First stop band for sound in a laminate of three layers

Longitudinal waves cross an infinite laminate of period 1, obeying −(p u′)′ = λ w u with λ = (2πν)². Its layers have thicknesses d = 0.2, 0.5 and 0.3, moduli p = 2, 5 and 50, and densities w = 3, 1.5 and 1. Bound the frequencies ν₁ and ν₂ at the edges of the first gap.

Bounds are rounded outwards (lower ones down, upper ones up). Percentages come from the printed numbers, and those after “at least” are rounded down.

The edges are the two lowest antiperiodic eigenvalues λⱼ = 1/xⱼ, and by Hadamard's theorem the period's transfer matrix has (2 + tr T)/4 = Π(1 − λxⱼ). A layer with r = d/p, m = wd and φ² = λrm multiplies (u, pu′) by [[cos φ, r sin φ/φ], [−λm sin φ/φ, cos φ]]. The running product T is a power series with exact rational coefficients, shown here cut short and rounded:

through layer | r | m | T₁₁ | T₁₂ | T₂₁ | T₂₂
1 | 0.1 | 0.6 | 1 − 0.03λ + 0.00015λ² | 0.1 − 0.001λ | −0.6λ + 0.006λ² | 1 − 0.03λ + 0.00015λ²
2 | 0.1 | 0.75 | 1 − 0.1275λ + 0.0028594λ² | 0.2 − 0.009λ | −1.35λ + 0.060375λ² | 1 − 0.1425λ + 0.0031969λ²
3 | 0.006 | 0.3 | 1 − 0.1365λ + 0.0033389λ² | 0.206 − 0.0100368λ | −1.65λ + 0.09993λ² | 1 − 0.2034λ + 0.0060433λ²

The full, unrounded product has
(2 + tr T)/4 ≈ 1 − 0.084975 λ + 0.00234555 λ² − 2.54894×10⁻⁵ λ³ + 1.46865×10⁻⁷ λ⁴ − 5.22816×10⁻¹⁰ λ⁵ + …

The xⱼ are the Green's operator's eigenvalues, all positive, and Newton's identities give its traces sₙ = Σ xⱼⁿ:
s₁ = Σr Σm/4 = 0.206×1.65/4 = 0.084975
s₂ ≈ 0.084975 s₁ − 0.00234555 × 2 ≈ 0.00252965
s₃ ≈ 0.084975 s₂ − 0.00234555 s₁ + 2.54894×10⁻⁵ × 3 ≈ 9.21121×10⁻⁵
s₄ ≈ 0.084975 s₃ − 0.00234555 s₂ + 2.54894×10⁻⁵ s₁ − 1.46865×10⁻⁷ × 4 ≈ 3.47231×10⁻⁶
s₅ ≈ 0.084975 s₄ − 0.00234555 s₃ + 2.54894×10⁻⁵ s₂ − 1.46865×10⁻⁷ s₁ + 5.22816×10⁻¹⁰ × 5 ≈ 1.33619×10⁻⁷

Since x₁ ≤ s₁, ν₁ ≥ 0.545 (Lyapunov, Krein). The ratio sₙ/sₙ₋₁ bounds x₁ from below, being a weighted mean of the xⱼ. Likewise the roots of (s₃ − xs₂)(s₅ − xs₄) = (s₄ − xs₃)² are Ritz values, and bound x₁ and x₂ from below. From these s₂ to s₅, x² − 0.060743x + 0.00083918 ≈ 0, so x₁ ≥ 0.039495 and x₂ ≥ 0.0212. Each leaves less of s₅ for the other: x₁⁵ + x₂⁵ ≤ s₅, with x₂ ≤ x₁, gives x₁ ≤ 0.041913 and x₂ ≤ 0.0328. The exact traces confirm all four. Without rounding, in terms of ν = 1/(2π√x), and ending at other traces, against a true gap of about 0.15158 (uncertified, from the roots of 2 + tr T):

last trace | ν₁ | ν₂ | share of the gap proved
1 | ≥ 0.545 | ≥ 0.772 | none
2 | [0.709, 0.923] | ≥ 0.843 | none
3 | [0.748, 0.835] | ≥ 0.847 | 7.92%
4 | [0.766, 0.818] | [0.857, 2.142] | 25.7%
5 | [0.777, 0.801] | [0.879, 1.092] | 51.5%
6 | [0.7856, 0.7896] | [0.919, 0.958] | 85.4%
7 | [0.78709, 0.78750] | [0.9356, 0.9413] | 97.7%
8 | [0.787251, 0.787291] | [0.93839, 0.93918] | 99.7%
9 | [0.7872663, 0.7872702] | [0.93878, 0.93890] | 99.95%

Nine traces take 18 ms and forbid 0.7872702 < ν < 0.93878, a band 18% as wide as its central frequency. By their upper bounds, the two edges supply at least 48% and 33% of s₁, and 74% and 25% of s₃. The travel time is Σ√(rm) ≈ 0.245 + 0.274 + 0.0424, so Bragg's condition gives ν ≈ 0.891, inside the gap.